How low can the lattice energy of rigid-ion Gd₂Ce₂O₇ be, over all crystal structures?

Ions are modelled as classical hard spheres with central point charges: Gd³⁺ of radius 1 Å, Ce⁴⁺ of radius 0.95 Å and O²⁻ of radius 1.4 Å. Two ions that don't overlap have the energy Z_i Z_j/r, with r in Å, so the unit is e²/(4πε₀ Å), about 14.4 eV. The radii only define a model, which needn't reproduce a real compound. Bound E₀, the infimum of the Ewald energy per formula unit over all periodic arrangements with the composition Gd₂Ce₂O₇, at any density and with any cell.

Bounds are rounded outwards (lower ones down, upper ones up), and the separate crystals' energies up. Gaps come from the printed bounds, as does the final percentage saved, which is rounded up.

Onsager spreads each charge over its ion's surface. By Newton's theorem no pair energy changes, and the total with the self-energies Z²/(2R) is a nonnegative field energy. So E₀ ≥ −(18/1 + 32/0.95 + 28/1.4)/2 ≈ −(18 + 33.6842 + 20)/2 ≥ −35.85. Shells of like sign may overlap, since that only lowers their repulsion. So the cations' shells can grow by δ if the anions' shrink by δ. The best δ solves 18/(1 + δ)² + 32/(0.95 + δ)² = 28/(1.4 − δ)², and δ = 0.39 gives E₀ ≥ −(18/1.39 + 32/1.34 + 28/1.01)/2 ≈ −(12.9496 + 23.8806 + 27.7228)/2 ≥ −32.28.

The contact distances are Gd–Gd 2, Gd–Ce 1.95, Gd–O 2.4, Ce–Ce 1.9, Ce–O 2.35, O–O 2.8, and the radius ratios are 0.71 and 0.68. Each structure type (or its antitype) below has its free parameters tuned within a range and is shrunk until ions touch. Only the nearest shells are listed.
type | O around Gd | O around Ce | touching, to 0.5% | volume (Å³) | E, at most
pyrochlore | 6 at 2.41, 6 at 4.61 | 8 at 2.42–2.44, 12 at 4.63 | Gd–O, O–O | 176 | −26.78
The first is Fd-3m (origin choice 1) with a = 11.20, Ce at (5/8, 5/8, 5/8), Gd at (1/8, 1/8, 1/8), O at (0.247, 0, 0) and (1/2, 1/2, 1/2). Separate crystals, Gd₂O₃ (corundum type, −10.4278) + 2 CeO₂ (fluorite type, −8.3118 each), give −27.05, which is lower.
The pyrochlore type lies 5.5 above the better smearing bound. No shells overlap in it, so all of that is field energy.

More generally, replace each pair energy by a smooth h_ij(r) that is no larger beyond contact. If the matrix of Fourier transforms ĥ_ij(k) is positive semidefinite, the sum of h over all pairs and self-pairs is a sum of squares over k, so E₀ ≥ −[2h_GdGd(0) + 2h_CeCe(0) + 7h_OO(0)]/2. A semidefinite program takes h_ij as a Gaussian-smoothed pair energy plus a polynomial in r² times a Gaussian, and interval arithmetic verifies it. Its dual is the relaxed optimum, a set of neighbour shells (uncertified, and counted only above 0.02 neighbours) that no crystal need have. Gaps are relative to the best lattice energy found.
method | O touching Gd | O touching Ce | h_GdGd(0), h_CeCe(0), h_OO(0) | lower bound | gap | seconds (per Gaussian width)
ionic radii | – | – | 9.000, 16.842, 2.857 | −35.85 | 33% | –
shifted radii | – | – | 6.475, 11.940, 3.960 | −32.28 | 19% | –
degree 3 | 8.53 | 12 | 5.919, 10.890, 3.592 | −29.39 | 8.7% | 1.1
degree 7 | 7.73 | 10.5 | 5.2857, 9.6953, 3.9225 | −28.71 | 6.1% | 1.5
degree 15 | 7.66 | 10.4 | 5.269, 9.660, 3.923 | −28.66 | 6.0% | 3.3
degree 23 | 7.66 | 10.4 | 5.269, 9.661, 3.922 | −28.66 | 6.0% | 8.6
So −28.66 ≤ E₀ ≤ −27.05.

nearest shells | relaxed optimum | pyrochlore type
Gd around Gd | 1.93 at 3.63, 4.05 at 5.38 | 6 at 3.96, 12 at 6.86
Ce around Gd | 7.88 at 3.58, 1.96 at 5.32 | 6 at 3.96, 6 at 5.60
O around Gd | 7.66 at 2.40, 7.06 at 4.09 | 6 at 2.41, 6 at 4.61
Ce around Ce | 7.05 at 3.52, 5.05 at 5.26 | 6 at 3.96, 12 at 6.86
O around Ce | 10.4 at 2.35, 9.63 at 4.03 | 8 at 2.42–2.44, 12 at 4.63
O around O | 10.2 at 2.80, 19.5 at 4.38 | 5.14 at 2.80–2.83, 3.43 at 3.91
Without the hard cores between like charges, the bound falls to −28.86, and the optimum has O–O pairs at 2.69.

So forming Gd₂Ce₂O₇ from the separate crystals above can save at most 6.0% of their lattice energy.